Charge transfer with five strictly correlated electrons on 11 sites of a triangular lattice

A finite lattice model has five electrons, at most one per site. Along two unit vectors at 60°, the sites are A (2,0), B (1,1), C (2,1), D (0,2), E (1,2), F (0,3), G (1,3), H (0,4), J (1,4), K (0,5), L (1,5):

    A
   B C
  D E
   F G
    H J
     K L

The Coulomb pair energy 120/r is rounded to w = 120, 69, 60, 45, 40, 35, 33, 30, 28, 26 at squared distances r² = 1, 3, 4, 7, 9, 12, 13, 16, 19, 21. For 0 ≤ x ≤ 0.8 the mean occupations are ρ = A 0.9 − x, B 0.6, C 0.9 − x, D x, E 0.6, F 0.2, G 0.8 − x, H x, J 0.5, K x, L 0.5. A plan is a mixture of configurations (lists of occupied sites) with these means, and V(x) is the least mean repulsion of any plan.

The pair energies are
    B   C   D   E   F   G   H   J   K   L
A 120 120  60  69  45  45  35  33  28  26
B     120 120 120  69  60  45  40  33  30
C          69 120  60  69  45  45  35  33
D             120 120  69  60  45  40  33
E                 120 120  69  60  45  40
F                     120 120  69  60  45
G                         120 120  69  60
H                             120 120  69
J                                 120 120
K                                     120

Lower bounds. For a potential u on the sites, let c be the least of repulsion minus summed u over the 462 configurations. Averaging over a plan gives V(x) ≥ c + Σ u_i ρ_i(x), a line of slope u_D + u_H + u_K − u_A − u_C − u_G. Each u below is optimal at the stated x, and a configuration that attains c is in brackets.
1. At x = 0, u = (106, 176, 188, 78, 196, 90, 141, 60, 90, 17, 0) has c = 721 − 650 = 71 (ABCFJ) and Σuρ = 663.6 − 280x, so V ≥ 734.6 − 280x.
2. At x = 0.8, u = (0, 125, 77, 150, 175, 143, 135, 175, 151, 135, 74) has c = 581 − 574 = 7 (ADEHL) and Σuρ = 498.4 + 248x, so V ≥ 505.4 + 248x.
3. Lines 1 and 2 cross at x ≈ 0.43, where u = (13, 123, 81, 81, 163, 84, 123, 69, 88, 20, 0) has c = 711 − 456 = 255 (ABEHJ) and Σuρ = 415.4 − 47x, so V ≥ 670.4 − 47x.
4. Lines 1 and 3 cross at x ≈ 0.28, where u = (38, 103, 108, 55, 166, 72, 127, 57, 91, 14, 0) has c = 690 − 434 = 256 (ABEGL) and Σuρ = 454.3 − 147x, so V ≥ 710.3 − 147x.
5. Lines 2 and 3 cross at x ≈ 0.56, where u = (0, 123, 77, 92, 159, 82, 121, 121, 101, 79, 20) has c = 581 − 392 = 189 (ADEHL) and Σuρ = 412.2 + 94x, so V ≥ 601.2 + 94x.
6. Lines 1 and 4 cross at x ≈ 0.18, where u = (90, 153, 160, 56, 169, 75, 126, 54, 91, 13, 0) has c = 721 − 569 = 152 (ABCFJ) and Σuρ = 579.5 − 253x, so V ≥ 731.5 − 253x.
7. Lines 3 and 4 cross at x ≈ 0.40, where u = (38, 103, 108, 55, 166, 72, 126, 57, 90, 14, 0) has c = 690 − 433 = 257 (ABEGL) and Σuρ = 453 − 146x, so V ≥ 710 − 146x.
8. Lines 3 and 5 cross at x ≈ 0.49, where u = (0, 123, 68, 81, 150, 71, 110, 69, 88, 21, 1) has c = 623 − 343 = 280 (ABEHL) and Σuρ = 371.7 − 7x, so V ≥ 651.7 − 7x.
9. Lines 2 and 5 cross at x ≈ 0.62, where u = (0, 121, 77, 133, 162, 128, 126, 164, 142, 122, 61) has c = 581 − 520 = 61 (ADEHL) and Σuρ = 467 + 216x, so V ≥ 528 + 216x.
10. Lines 1 and 6 cross at x ≈ 0.11, where u = (91, 154, 166, 57, 175, 76, 128, 51, 91, 10, 0) has c = 772 − 630 = 142 (ABCGJ) and Σuρ = 591.8 − 267x, so V ≥ 733.8 − 267x.
11. Lines 3 and 8 cross at x ≈ 0.47, where u = (1, 123, 69, 81, 151, 72, 111, 69, 88, 20, 0) has c = 711 − 432 = 279 (ABEHJ) and Σuρ = 374.6 − 11x, so V ≥ 653.6 − 11x.
12. Lines 2 and 9 cross at x ≈ 0.71, where u = (0, 123, 77, 148, 175, 141, 137, 175, 153, 135, 74) has c = 581 − 572 = 9 (ADEHL) and Σuρ = 499.4 + 244x, so V ≥ 508.4 + 244x.
13. Lines 1 and 10 cross at x ≈ 0.06, where u = (101, 166, 178, 68, 186, 85, 136, 60, 90, 17, 0) has c = 721 − 620 = 101 (ABCFJ) and Σuρ = 633.1 − 270x, so V ≥ 734.1 − 270x.
14. Lines 6 and 10 cross at x ≈ 0.16, where u = (91, 154, 165, 57, 174, 76, 127, 51, 91, 10, 0) has c = 721 − 577 = 144 (ABCFJ) and Σuρ = 589.5 − 265x, so V ≥ 733.5 − 265x.

Upper bounds. At both ends, and wherever the highest line changes, a plan attains it:
x = 0: 0.3 ABCGJ + 0.3 ACEGL + 0.1 ABCFJ + 0.1 ABEGL + 0.1 ACEFJ + 0.1 BCEGL costs 0.3·772 + 0.3·702 + 0.1·721 + 0.1·690 + 0.1·741 + 0.1·772 = 734.6.
Lines 1 and 13, x = 0.5/10 = 0.05: 0.3 ABCGJ + 0.2 ACEGL + 0.15 ABEGL + 0.15 ACEFJ + 0.05 ACDGL + 0.05 BCEHL + 0.05 BCEJK + 0.05 BCFGL costs 0.3·772 + 0.2·702 + 0.15·690 + 0.15·741 + 0.05·584 + 0.05·691 + 0.05·738 + 0.05·666 = 720.6.
Lines 13 and 10, x = 0.3/3 = 0.1: 0.2 ABCGJ + 0.2 ABEGL + 0.1 ACDGL + 0.1 ACEFJ + 0.1 ACEGL + 0.1 ACEHJ + 0.1 BCEJK + 0.1 BCFGL costs 0.2·772 + 0.2·690 + 0.1·584 + 0.1·741 + 0.1·702 + 0.1·716 + 0.1·738 + 0.1·666 = 707.1.
Lines 10 and 14, x = 0.3/2 = 0.15: 0.25 ABEGL + 0.15 ACEHJ + 0.15 BCFGL + 0.1 ABCGJ + 0.1 ACDGL + 0.1 BCEJK + 0.05 ACDGJ + 0.05 ACEFJ + 0.05 ACEJK costs 0.25·690 + 0.15·716 + 0.15·666 + 0.1·772 + 0.1·584 + 0.1·738 + 0.05·675 + 0.05·741 + 0.05·675 = 693.75.
Lines 14 and 6, x = 2/12 = 1/6: 4/15 ABEGL + 1/6 ACEHJ + 1/6 BCFGL + 0.1 ACDGJ + 0.1 BCEJK + 1/15 ACDGL + 1/15 ACEJK + 1/30 ABCFJ + 1/30 ABCGJ costs (4/15)·690 + (1/6)·716 + (1/6)·666 + 0.1·675 + 0.1·738 + (1/15)·584 + (1/15)·675 + (1/30)·721 + (1/30)·772 = 2068/3.
Lines 6 and 4, x = 21.2/106 = 0.2: 0.2 ABEGL + 0.2 ACEHJ + 0.2 BCFGL + 0.1 ABEJK + 0.1 ACDGJ + 0.1 ACDGL + 0.1 BCEJK costs 0.2·690 + 0.2·716 + 0.2·666 + 0.1·668 + 0.1·675 + 0.1·584 + 0.1·738 = 680.9.
Lines 4 and 7, x = 0.3: 0.2 ADEJK + 0.2 BCFGL + 0.1 ABEGL + 0.1 ABEHJ + 0.1 ACDGL + 0.1 ACEHJ + 0.1 BCEJK + 0.1 BCGHL costs 0.2·620 + 0.2·666 + 0.1·690 + 0.1·711 + 0.1·584 + 0.1·716 + 0.1·738 + 0.1·651 = 666.2.
Lines 7 and 3, x = 39.6/99 = 0.4: 0.4 ADEJK + 0.2 BCFGL + 0.2 BCGHL + 0.1 ABEHJ + 0.1 BCEHL costs 0.4·620 + 0.2·666 + 0.2·651 + 0.1·711 + 0.1·691 = 651.6.
Lines 3 and 11, x = 16.8/36 = 7/15: 4/15 ADEJK + 0.2 BCFJK + 2/15 ADEHL + 2/15 BCGHL + 2/15 BEGHL + 1/15 BCDGL + 1/30 ABEHJ + 1/30 BCEHL costs (4/15)·620 + 0.2·651 + (2/15)·581 + (2/15)·651 + (2/15)·733 + (1/15)·663 + (1/30)·711 + (1/30)·691 = 9727/15.
Lines 11 and 8, x = 1.9/4 = 0.475: 0.275 ADEJK + 0.2 BCFJK + 0.15 BEGHL + 0.125 ADEHL + 0.125 BCGHL + 0.05 BCDGL + 0.025 ABEHL + 0.025 BCDHJ + 0.025 BCEHL costs 0.275·620 + 0.2·651 + 0.15·733 + 0.125·581 + 0.125·651 + 0.05·663 + 0.025·623 + 0.025·709 + 0.025·691 = 648.375.
Lines 8 and 5, x = 50.5/101 = 0.5: 0.2 ADEHL + 0.2 ADEJK + 0.2 BCFJK + 0.2 BCGHL + 0.1 BDEJK + 0.1 BEGHL costs 0.2·581 + 0.2·620 + 0.2·651 + 0.2·651 + 0.1·743 + 0.1·733 = 648.2.
Lines 5 and 9, x = 73.2/122 = 0.6: 0.2 ADEJK + 0.2 BCFJK + 0.2 BDGHL + 0.1 ADEHL + 0.1 BEHJK + 0.1 BEHKL + 0.1 CDEHL costs 0.2·620 + 0.2·651 + 0.2·666 + 0.1·581 + 0.1·772 + 0.1·691 + 0.1·658 = 657.6.
Lines 9 and 12, x = 19.6/28 = 0.7: 0.2 BDHJK + 0.2 BEHKL + 0.1 ADEHL + 0.1 ADEJK + 0.1 BDGHL + 0.1 BEFJK + 0.1 CDEHL + 0.1 CDFJK costs 0.2·743 + 0.2·691 + 0.1·581 + 0.1·620 + 0.1·666 + 0.1·736 + 0.1·658 + 0.1·663 = 679.2.
Lines 12 and 2, x = 3/4 = 0.75: 0.25 BDHJK + 0.15 ADEHL + 0.15 BEHKL + 0.1 BEFJK + 0.1 CDFJK + 0.1 DEHKL + 0.05 BDEJK + 0.05 BDGHL + 0.05 CDEHL costs 0.25·743 + 0.15·581 + 0.15·691 + 0.1·736 + 0.1·663 + 0.1·716 + 0.05·743 + 0.05·666 + 0.05·658 = 691.4.
x = 0.8: 0.3 BDHJK + 0.2 DEHKL + 0.1 ADEHL + 0.1 BDEHL + 0.1 BEFJK + 0.1 BEHKL + 0.1 CDFJK costs 0.3·743 + 0.2·716 + 0.1·581 + 0.1·706 + 0.1·736 + 0.1·691 + 0.1·663 = 703.8.
Mixing neighbouring plans attains it in between, so V is exact throughout. Its greatest sag below its end-to-end chord is 68.17, and relative to that the largest gap was 54% with 2 lines, 18% with 3, 14% with 4, 4.0% with 5 to 8, 1.0% with 9, 0.26% with 10 or 11, 0.17% with 12 and 0.042% with 13.

At a kink two potentials are optimal, so their difference stops a combination of counts n from fluctuating:
x | slope | in every optimal plan
0.05 | −280 → −270 | 2n(HJKL) + n(AFG) = 4
0.1 | −270 → −267 | 13n(J) + 12n(L) + 5n(K) + 4n(G) + 3n(FH) + 2n(A) + n(DE) = 19
0.15 | −267 → −265 | n(CEG) = 2
1/6 | −265 → −253 | 4n(HK) + n(JL) − 4n(CE) = −3
0.2 | −253 → −147 | 55n(H) + 53n(GK) + 52n(JL) + 51n(D) + 49n(EF) + 2n(B) = 156, and also n(ABC) = 2
0.3 | −147 → −146 | n(GJ) = 1
0.4 | −146 → −47 | 29n(D) + 23n(B) + 15n(FH) + 9n(K) + 3n(L) + n(J) − 22n(A) − 24n(C) = 17, and also n(AC) = 1
7/15 | −47 → −11 | n(ACEFG) = 2
0.475 | −11 → −7 | 2n(KL) + n(BDHJ) = 4
0.5 | −7 → 94 | 47n(K) + 41n(H) + 8n(L) + 2n(J) − 2n(CE) − 11n(AB) = 36, and also n(AB) = 1
0.6 | 94 → 216 | 5n(F) + 2n(HK) − 36n(G) − 38n(E) − 41n(AC) − 43n(B) = −77, and also n(EFG) = 1
0.7 | 216 → 244 | 2n(D) − 2n(GHJ) − 11n(B) − 13n(AC) = −13, and also n(ABC) = 1
0.75 | 244 → 248 | n(BDF) − n(GJ) = 1
For any bias b between 94 and 216, V(x) − bx is least at x = 0.6.